Barta's bound for the Heisenberg model on a 20-site fragment of the simple cubic lattice

For 20 spins 1/2, H = Σ Sᵢ·Sⱼ over 32 bonds: 1–2, 1–5, 2–8, 3–5, 3–11, 4–5, 4–7, 4–12, 5–6, 5–8, 5–13, 6–9, 6–14, 7–8, 7–15, 8–9, 8–10, 8–16, 9–17, 10–18, 11–13, 12–13, 12–15, 13–14, 13–16, 13–19, 14–17, 15–16, 16–17, 16–18, 16–20, 19–20. Bound the lowest energy E with total Sᶻ = 0, and the step from E to the lowest energy with Sᶻ = 1.

Bounds are rounded outwards (lower ones down, upper ones up) unless marked “about”. Errors and the step's range come from the printed bounds.

Rotating the sublattice {1,3,4,6,8,13,15,17,18,20} by π about z (Marshall) makes every exchange element −1/2, so E ≥ min Hψ/ψ for any ψ > 0 on the 184,756 configurations with 10 spins down. By Lieb–Mattis the ground state has spin (10 − 10)/2 = 0, so E is its energy. If a counts antiparallel bonds, ψ = 1 has Hψ/ψ = 8 − a. As a is at most 32 and averages 32×2×10×10/(20×19) = 320/19, −24 ≤ E ≤ −8.842.

Take ψ = tᵃ with t = 1.22. Exchanging an antiparallel bond's spins adds −½t^(the change in a) to the diagonal energy. The worst configuration at 12 of the 23 values of a:
a | configurations | down spins of the worst | Hψ/ψ
32 | 2 | {2,5,7,9,10,11,12,14,16,19} | −8 − ½(4t⁻² + 8t⁻⁴ + 8t⁻⁶ + 8t⁻⁷ + 4t⁻¹⁰) ≥ −13.631
28 | 56 | {2,4,5,9,10,11,14,15,16,19} | −6 − ½(4 + 4t⁻² + 12t⁻⁴ + 4t⁻⁵ + 4t⁻⁶) ≥ −13.399
26 | 184 | {2,3,4,5,9,10,14,15,16,19} | −5 − ½(t² + 4 + 6t⁻² + 2t⁻³ + 10t⁻⁴ + 2t⁻⁵ + t⁻⁶) ≥ −13.090
24 | 1060 | {1,7…12,14,16,19} | −4 − ½(t⁶ + 2t² + 4 + 6t⁻² + 6t⁻⁴ + 4t⁻⁵ + t⁻⁶) ≥ −13.399
22 | 4160 | {2,5,7…12,14,19} | −3 − ½(t¹⁰ + t² + 4 + 5t⁻² + 6t⁻⁴ + 4t⁻⁵ + t⁻⁶) ≥ −13.323
20 | 12,348 | {2,3,7,8,9,12,13,14,18,19} | −2 − ½(6t² + 12 + 2t⁻²) ≥ −13.138
18 | 24,008 | {2,3,7,8,9,10,12,13,14,19} | −1 − ½(t⁶ + 2t⁴ + 4t² + 10 + t⁻²) ≥ −13.177
16 | 29,750 | {2,7…14,19} | −½(4t⁶ + 4t² + 8) ≥ −13.572
14 | 15,632 | {2,4…11,19} | 1 − ½(t¹⁰ + 4t⁴ + 2t² + 6 + t⁻²) ≥ −11.908
12 | 4568 | {2…10,19} | 2 − ½(t¹⁰ + t⁶ + 4t⁴ + 4t² + 2) ≥ −11.709
10 | 704 | {2…11} | 3 − ½(t¹⁰ + t⁶ + 5t⁴ + 2t² + 1) ≥ −9.828
8 | 52 | {1…10} | 4 − ½(2t¹⁰ + 4t⁴ + 2t²) ≥ −9.224
The other values of a give at least −13.277, so E ≥ −13.631. Raising t worsens the row a = 16, and lowering it a = 32. Numerically, those values of a hold 1.1% and 6.9% of the true state's weight.

For comparison, H is the sum of the stars of 2, 3 and 6 bonds around {1,3,4,6,8,13,15,17,18,20}, with the minima −(2 + 2)/4, −(3 + 2)/4 and −(6 + 2)/4, so E ≥ −4×1 − 4×1.25 − 2×2 = −13.

The eigenvector certifies −11.68646 ≤ E ≤ −11.68645. Barta's and Rayleigh's bounds, each optimized, with parameters counted after symmetry and errors relative to that upper end:
  tᵃ (1 parameter, 0.5 s): −13.609 (16%) and −10.883 (6.9%)
  a factor per bond (5 parameters, 0.6 s): −12.981 (11%) and −11.411 (2.4%)
  + pairs at distance 2 (13 parameters, 0.9 s): −12.476 (6.8%) and −11.570 (1.0%)
  + all pairs (21 parameters, 1 s): −12.342 (5.6%) and −11.607 (0.68%)
Rayleigh's best t is about 1.319, and at its unrounded value Barta's bound is about −19.8.

With 9 spins down, such functions give [−11.905, −11.2]. So by them alone the singlet–triplet gap lies between −11.905 + 11.607 = −0.298 and −11.2 + 12.342 = 1.142, which doesn't even show its sign. That sector's eigenvector certifies [−11.25091, −11.25090], and the two eigenvectors narrow the difference to [0.43554, 0.43556].